The Ising ferromagnet in a field on a three-dimensional net with coordination 6 and 8, from its Lee–Yang zeros

The infinite net has sites A, B and C in each cell (r₁,r₂,r₃). The bonds are A–A(1,0,0), A–B, A–B(0,−1,0), A–B(0,−1,−1), A–C, A–C(0,0,−1), A–C(0,−1,−1), B–B(1,0,0), B–C(−1,0,0), C–C(1,0,0) and their translates, where a bare letter means cell 0. Relative to all spins up, each bond of unlike spins has weight u = e^(−2βJ) = 4/5, and each down spin z = e^(−2βh) = 1/2. Bound p = lim (ln Z)/N per site.

Bounds, including that on the zeros' angle, are rounded outwards (lower ones down, upper ones up). Gaps come from the printed numbers.

By Lee and Yang all zeros lie at z = e^(iθ), so p is the mean of g(x) = ½ ln(1/4 + (1/2)x) over x = 2 − 2cos θ in [0, 4], and g's derivatives alternate in sign. The cluster expansion p = Σ bₖzᵏ gives cₖ = ⟨cos kθ⟩ = −k bₖ, and then ⟨x⟩ = 2 − 2c₁, ⟨x²⟩ = 6 − 8c₁ + 2c₂, and so on.

A cell has two sites of coordination 6 and one site of coordination 8, ten bonds, no triangles and 16 four-rings. Expanding the density of down spins on Weitz's tree of self-avoiding walks gives, per cell of three sites:
3b₁ = 2u⁶ + u⁸, so c₁ ≈ −0.2307
3b₂ = 3u¹⁰ + 2u¹² − 5u¹⁴ − (3/2)u¹⁶, so c₂ ≈ −0.1316
3b₃ = 6u¹⁴ + 15u¹⁶ − (124/3)u¹⁸ − 2u²⁰ + 20u²² + (10/3)u²⁴, so c₃ ≈ −0.08176
3b₄ = u¹⁶ + 14u¹⁸ + (195/2)u²⁰ − 291u²² + 16u²⁴ + 304u²⁶ − (101/2)u²⁸ − 83u³⁰ − (35/4)u³², so c₄ ≈ −0.05897
3b₅ = 6u²⁰ + 50u²² + 518u²⁴ − 1780u²⁶ + 10u²⁸ + (17242/5)u³⁰ − 1453u³² − 1728u³⁴ + 558u³⁶ + 346u³⁸ + (126/5)u⁴⁰, so c₅ ≈ −0.03623
3b₆ = u²² + 35u²⁴ + 286u²⁶ + 2293u²⁸ − 9589u³⁰ − (4843/2)u³² + 34000u³⁴ − (60475/3)u³⁶ − 25207u³⁸ + 18671u⁴⁰ + (23221/3)u⁴² − 4134u⁴⁴ − 1440u⁴⁶ − 77u⁴⁸, so c₆ ≈ −0.01909

For k = 0, 1, …, the moments mₖ = ⟨xᵏ⟩ begin 1, 961474/390625, then about 7.58224, 25.5046, 89.6561, 323.550. The means of (4 − x)xᵏ begin 601026/390625, then about 2.26325, 4.82436, 12.3624, 35.0747. These means, and the rules and series below, use the unrounded cₖ.

A Gauss, Radau or Lobatto rule replaces the spectrum by a few weighted nodes with the same moments up to order K, fixing none, one or both ends of x's range as nodes. The others are the roots of a polynomial that is orthogonal under the weight which vanishes at those ends. The rule integrates a Hermite interpolant of g, whose remainder has one sign, so rules with a node at 0 give lower bounds and the others upper bounds.
K = 1: Lobatto gives 0.38466 g(0) + 0.6153 g(4) ≈ −0.2666 + 0.2495, so p ≥ −0.018.
   Gauss gives g(2.461), so p ≤ 0.197.
K = 2: Radau gives 0.2010 g(0) + 0.79902 g(3.0805) ≈ −0.1393 + 0.2327, so p ≥ 0.093.
   Radau gives 0.6084 g(1.471) + 0.3916 g(4) ≈ −0.004 + 0.159, so p ≤ 0.155.
K = 3: Lobatto gives 0.1192 g(0) + 0.5683 g(2.132) + 0.3125 g(4) ≈ −0.083 + 0.078 + 0.127, so p ≥ 0.122.
   Gauss, from the roots of x² − 4.490x + 3.469, gives 0.4136 g(0.9916) + 0.5864 g(3.498) ≈ −0.0607 + 0.2031, so p ≤ 0.143.
K = 4: Radau, from the roots of x² − 5.1637x + 5.5447, gives 0.07525 g(0) + 0.4275 g(1.523) + 0.49723 g(3.6407) ≈ −0.05216 + 0.00244 + 0.18092, so p ≥ 0.1312.
   Radau, from the roots of x² − 3.52186x + 2.04500, gives 0.301966 g(0.733372) + 0.45581 g(2.7885) + 0.2422277 g(4) ≈ −0.07298 + 0.11333 + 0.09821, so p ≤ 0.1386.

Gaps are relative to the last row's midpoint, p ≈ 0.136.
K | p ≥ | p ≤ | gap/p
5 | 0.1344 | 0.1373 | 2.1%
6 | 0.1356 | 0.1368 | 0.88%
7 | 0.13608 | 0.13653 | 0.33%
These rules and 7 exact moments took 3 s. Up to K = 1 the lower rules don't beat the trivial p ≥ 0. The cluster expansion begins with about 0.1153 + 0.01645 + 0.003407 + 0.0009214 ≈ 0.1361. Over a range of z, K = 7 gives:
z | p ≥ | p ≤
1/10 | 0.023755 | 0.023756
1/4 | 0.062274 | 0.062278
1/2 | 0.13608 | 0.13653
3/4 | 0.2221 | 0.2294
9/10 | 0.270 | 0.297

The magnetization is M = ⟨(3/4)/(1/4 + (1/2)x)⟩. That function's derivatives have the opposite signs, so the K = 7 rules swap sides and give 0.6713 ≤ M ≤ 0.6776. The lowest node of the upper rule for p, x = 0.411, proves that zeros come within 0.653 radians of z = 1.